Two-mode Rabi model with a Kerr term: bounds on ⟨a†a⟩

A doublet (σz = ±1, σ₊ = σ₋† = |↑⟩⟨↓|) couples to untruncated oscillators a and b. In units of a's quantum,
H = a†a + b†b + 1.5σz + 0.05a†²a² + 0.6(ab + a†b†)(σ₊ + σ₋).
Enclose ⟨a†a⟩ in the lowest of the states that H connects to |0,1,↓⟩ (no quanta in a, one in b).

Bounds are rounded outwards (lower ones down, upper ones up), and pivots are rounded down. Widths come from the printed numbers.

abσ₊ annihilates |0,1,↓⟩, and a†b†σ₊ and a†b†σ₋ alternately generate |0,1,↓⟩, |1,2,↑⟩, |2,3,↓⟩, |3,4,↑⟩, |4,5,↓⟩, …. In this chain d(n) = ⟨n|H|n⟩ and β(n) = ⟨n−1|H|n⟩², counting sites from 0.
|2j,2j+1,↓⟩: d(2j) = 2j + (2j+1) − 1.5 + 0.05(2j)(2j−1) = 0.2j² + 3.9j − 0.5, β(2j) = 0.36(2j+1)(2j).
|2j+1,2j+2,↑⟩: d(2j+1) = (2j+1) + (2j+2) + 1.5 + 0.05(2j+1)(2j) = 0.2j² + 4.1j + 4.5, β(2j+1) = 0.36(2j+2)(2j+1).
Thus d = −0.5, 4.5, 3.6, 8.8, 8.1, 13.5, 13, 18.6, … and β = 0, 0.72, 2.16, 4.32, 7.2, 10.8, 15.12, 20.16, ….

The lowest state is a trial state for H + εa†a, whose lowest level therefore obeys E(ε) ≤ E(0) + ε⟨a†a⟩. So E(0) is needed from above, and E(±ε) from below. The state ψ = (200, −37, 14, −3, 1) has Σψ² = 41575 and Σdψ² = −20000 + 6160.5 + 705.6 + 79.2 + 8.1 = −13046.6, and the links subtract 2(7400√0.72 + 518√2.16 + 42√4.32 + 3√7.2) ≥ 14271.5, so ⟨H⟩ ≤ (−13046.6 − 14271.5)/41575 ≤ −0.657. Its own value of a†a, (1369 + 392 + 27 + 4)/41575 ≈ 0.0431, is no bound.

For ε = 0.05, d(2j) = 0.2j² + 4j − 0.5 and d(2j+1) = 0.2j² + 4.2j + 4.55. For any weight q > 0, a link can lower the energy by at most qψ(n)² + (β/q)ψ(n−1)², by a completed square. So H ≥ diag R, with R(n) = d(n) − q(n) − β(n+1)/q(n+1) and q(0) = 0. The weights q(2j) = 1.2(2j+1) and q(2j+1) = 2(2j+2) give, for n ≥ 1,
R(2j) = 0.2j² + 4j − 0.5 − 1.2(2j+1) − 0.18(2j+1) = 0.2j² + 1.24j − 1.88,
R(2j+1) = 0.2j² + 4.2j + 4.55 − 2(2j+2) − 0.3(2j+2) = 0.2j² − 0.4j − 0.05.
Beyond site 4, R(n) ≥ R(5) = −0.05 ≥ x = −0.6551, so there the pivots of H − x, eliminated inwards by p(n) = d(n) − x − β(n+1)/p(n+1), are at least q(n). From q(5) = 12, rounding down:
p(4): 8.9551 − 10.8/12 → 8.0551
p(3): 9.6051 − 7.2/8.0551 → 8.7112
p(2): 4.3551 − 4.32/8.7112 → 3.8591
p(1): 5.2051 − 2.16/3.8591 → 4.6453
p(0): 0.1551 − 0.72/4.6453 → 0.0001
All are positive, so E(0.05) ≥ −0.6551.

For ε = −0.05, d(2j) = 0.2j² + 3.8j − 0.5 and d(2j+1) = 0.2j² + 4j + 4.45. The same q gives R(2j) = 0.2j² + 1.04j − 1.88 and R(2j+1) = 0.2j² − 0.6j − 0.15. Beyond site 4, R(n) ≥ R(5) = −0.55 ≥ x = −0.6596, and from q(5) = 12:
p(4): 8.5596 − 10.8/12 → 7.6596
p(3): 9.3096 − 7.2/7.6596 → 8.3696
p(2): 4.1596 − 4.32/8.3696 → 3.6434
p(1): 5.1096 − 2.16/3.6434 → 4.5167
p(0): 0.1596 − 0.72/4.5167 → 0.0001
So E(−0.05) ≥ −0.6596.

Hence ⟨a†a⟩ ≥ (−0.6551 + 0.657)/0.05 = 0.038 and ⟨a†a⟩ ≤ (−0.657 + 0.6596)/0.05 = 0.052. With more digits in the energies, and ⟨a†a⟩ ≈ 0.0442 as the scale:
last site kept | ε | lower | upper | width/⟨a†a⟩
2 | ±0.1 | 0.01 | 1.46 | 33
2 | ±0.01 | −0.20 | 0.29 | 11
2 | ±0.001 | −2.37 | 2.45 | 109
4 | ±0.1 | 0.04 | 1.43 | 31
4 | ±0.01 | 0.0411 | 0.0472 | 0.14
4 | ±0.001 | 0.016 | 0.073 | 1.3
9 | ±0.1 | 0.0423 | 0.0462 | 0.088
9 | ±0.01 | 0.04397 | 0.04435 | 0.0086
9 | ±0.001 | 0.044138 | 0.044177 | 8.8e-4

The curvature −E″(0) ≈ 0.037 adds about 0.037|ε| to the width at small ε, while errors in the energies are divided by |ε|. From the row with last site 9 and ε = ±0.001, 0.044138 ≤ ⟨a†a⟩ ≤ 0.044177.